Two protons and four neutrons in the 0f7/2 shell with an attraction in J = 1 pairs alone: bounds on the lowest I = 1, T = 1 level

Two protons and four neutrons occupy one j = 7/2 orbit, a finite basis of 16 states. In MeV,
H = −n₁,
where n_J counts the pairs of angular momentum J = 0, …, 7 (isospin 1 for even J, 0 for odd). The lowest level thus has as many J = 1 pairs as its quantum numbers permit. Bound E, the lowest of the four levels with total spin I = 1 and isospin T = 1.

After allowing for any numerical error, bounds are rounded outwards (lower ones down, upper ones up). Gaps and percentages come from the printed numbers.

⟨H⟩ depends only on the mean n_J ≥ 0, so minimizing it under any conditions that every state obeys bounds E from below. There are 6·5/2 = 15 pairs, so E ≥ 15·(−1) = −15. Written as a sum over pairs, T² fixes Y = n₀ + n₂ + n₄ + n₆ at T(T + 1)/2 + 3·6·4/8 = 10. Likewise I² fixes X = 2 n₁ + 6 n₂ + 12 n₃ + 20 n₄ + 30 n₅ + 42 n₆ + 56 n₇ at I(I + 1) + 6·4·j(j + 1) = 2 + 378 = 380. These sum rules give −5.00, at n₁ = 5, n₄ = 25/11 and n₆ = 85/11.

The square of the rank-k multipole operator (k = 2, …, 7) can't be negative. Recoupled into pairs, it is G_k = 6 + 2 Σ R_k(J) n_J ≥ 0, with R_k(J) = −8(−1)^J{7/2 7/2 J; 7/2 7/2 k} (a 6j symbol). The isovector one (k ≥ 1) is G′_k = 18 + 2 (Σ_(J even) − 3 Σ_(J odd)) R_k(J) n_J ≥ 0. The SO(5) quasi-spin Casimir gives n₀ = [(6 − v)(16 − v)/4 + t(t + 1) − 2]/8 at seniority v and reduced isospin t. State counting allows (v, t) = (4, 1) and (6, 1), with n₀ = 3/4 and 0, so n₀ ≤ 3/4.

Of these 14 inequalities the minimum violates three. Each step imposes the violated one that raises the bound most. Bounds come from the unrounded minima.
1. G′₇ = 18 − (12870 n₀ + 30030 n₁ + 6006 n₂ + 8190 n₃ + 910 n₄ + 630 n₅ + 30 n₆ + 6 n₇)/6435 is −5.69 there. Imposing G′₇ ≥ 0 gives E ≥ −3.71, at n₁ ≈ 3.71, n₄ ≈ 3.92, n₅ ≈ 1.29 and n₆ ≈ 6.08. In its place, G′₂ (which was −13) would give −4.00 and G₃ (which was −6.2) would give −4.03.
2. G′₂ = 18 + (210 n₀ − 510 n₁ + 98 n₂ − 30 n₃ − 70 n₄ + 330 n₅ − 70 n₆ − 294 n₇)/105 is −2.6 there. Imposing G′₂ ≥ 0 gives E ≥ −3.57, at n₁ ≈ 3.56, n₂ ≈ 0.899, n₄ = 129/49, n₅ ≈ 1.44 and n₆ ≈ 6.47. In its place, G₃ (which was −1.5) would give −3.70.
3. G₃ = 6 − (462 n₀ + 286 n₁ + 22 n₂ − 186 n₃ − 202 n₄ + 6 n₅ + 238 n₆ − 98 n₇)/231 is −2.89 there. Imposing G₃ ≥ 0 gives E ≥ −3.35, at n₁ = 117/35, n₄ ≈ 4.44, n₅ ≈ 1.61, n₆ ≈ 5.56 and n₇ = 2/39.
Now all 14 hold, and G′₇ is no longer tight. The linear program's multipliers give a certificate, in which no term after the first is negative in this sector. Using Σ n_J = 15,
H = −117/35 + (7/15) n₀ + (1/5) n₂ + (11/35) n₃ + (1/16) G′₂ + (11/80) G₃ + (7/30) (Y − 10) + (1/84) (X − 380) ≥ −117/35.
Leaving out one group at a time, the linear program falls to −4.02 without the G′_k and to −3.57 without the odd-rank G_k, and can spare seniority or the even-rank G_k.

Trial states in this sector bound E from above. One of greatest G₂, with n_J ≈ 0.67, 0.61, 3.61, 1.14, 2.37, 1.03, 3.35, 2.23, gives E ≤ −0.60. The best I = 1, T = 1 vector in 160 determinants (60 ms), with n_J ≈ 0.08, 1.03, 2.41, 1.39, 3.70, 1.21, 3.81, 1.36, gives E ≤ −1.03. The best vector's excess of 2.32 MeV over −3.35 comes from the certificate's terms (multiplier times value in the unrounded state), led by (11/80)·5.31 for G₃ (31%), (1/16)·9.98 for G′₂ (27%), (1/5)·2.41 for n₂ (21%) and (11/35)·1.39 for n₃ (19%).

For O of the form a†a†a† (T1) or a†a†a (T2), the three-body terms of O†O + OO† ≥ 0 cancel, which leaves 37 matrix conditions on the n_J, of size ≤ 8. Step 3 violates 17, above all T2 at rank 3/2 and isospin 1/2. That one implies −58 n₀ − 87 n₁ + 112 n₂ + 68 n₃ − 8 n₄ + 126 n₅ − 17 n₆ − 12 n₇ ≥ 0, where step 3 has −219, and this cut alone gives −2.86. With all 37, a minimum (uncertified) has n_J ≈ 0.00, 2.42, 0.94, 0.80, 3.76, 1.45, 5.29, 0.34.
conditions | E ≥ | gap | time
sum rules | −5.00 | 651% | <1 ms
linear program | −3.35 | 380% | 2 ms
+ T1 | −3.21 | 357% | 20 ms
+ T2 | −2.42 | 228% | 40 ms
Gaps to the upper bound are shares of the 0.61 MeV of binding below −0.42, the mean energy of all T = 1 states. So −2.42 ≤ E ≤ −1.03 MeV, with the lower bound from the T2 row, whose own certificate isn't printed.

Nearby spins have these numbers of levels, two lower bounds and upper bound.
I | levels | linear program | + T1, T2 | E ≤
0 | 5 | −3.37 | −2.44 | −1.58
1 | 4 | −3.35 | −2.42 | −1.03
2 | 13 | −3.30 | −2.38 | −1.82
3 | 11 | −3.23 | −2.32 | −1.72
4 | 17 | −3.13 | −2.24 | −1.89
5 | 13 | −3.01 | −2.13 | −1.48
6 | 16 | −2.87 | −2.00 | −1.48
7 | 11 | −2.70 | −1.84 | −1.16
The lowest T = 1 level lies at or below −1.89. Run on all 15 possible spins, listed or not, the linear program leaves I ≤ 10 for it, the least bound among the rest being −1.80 at I = 11. Adding T1 and T2 leaves I ≤ 6, the least bound among the rest being −1.84 at I = 7.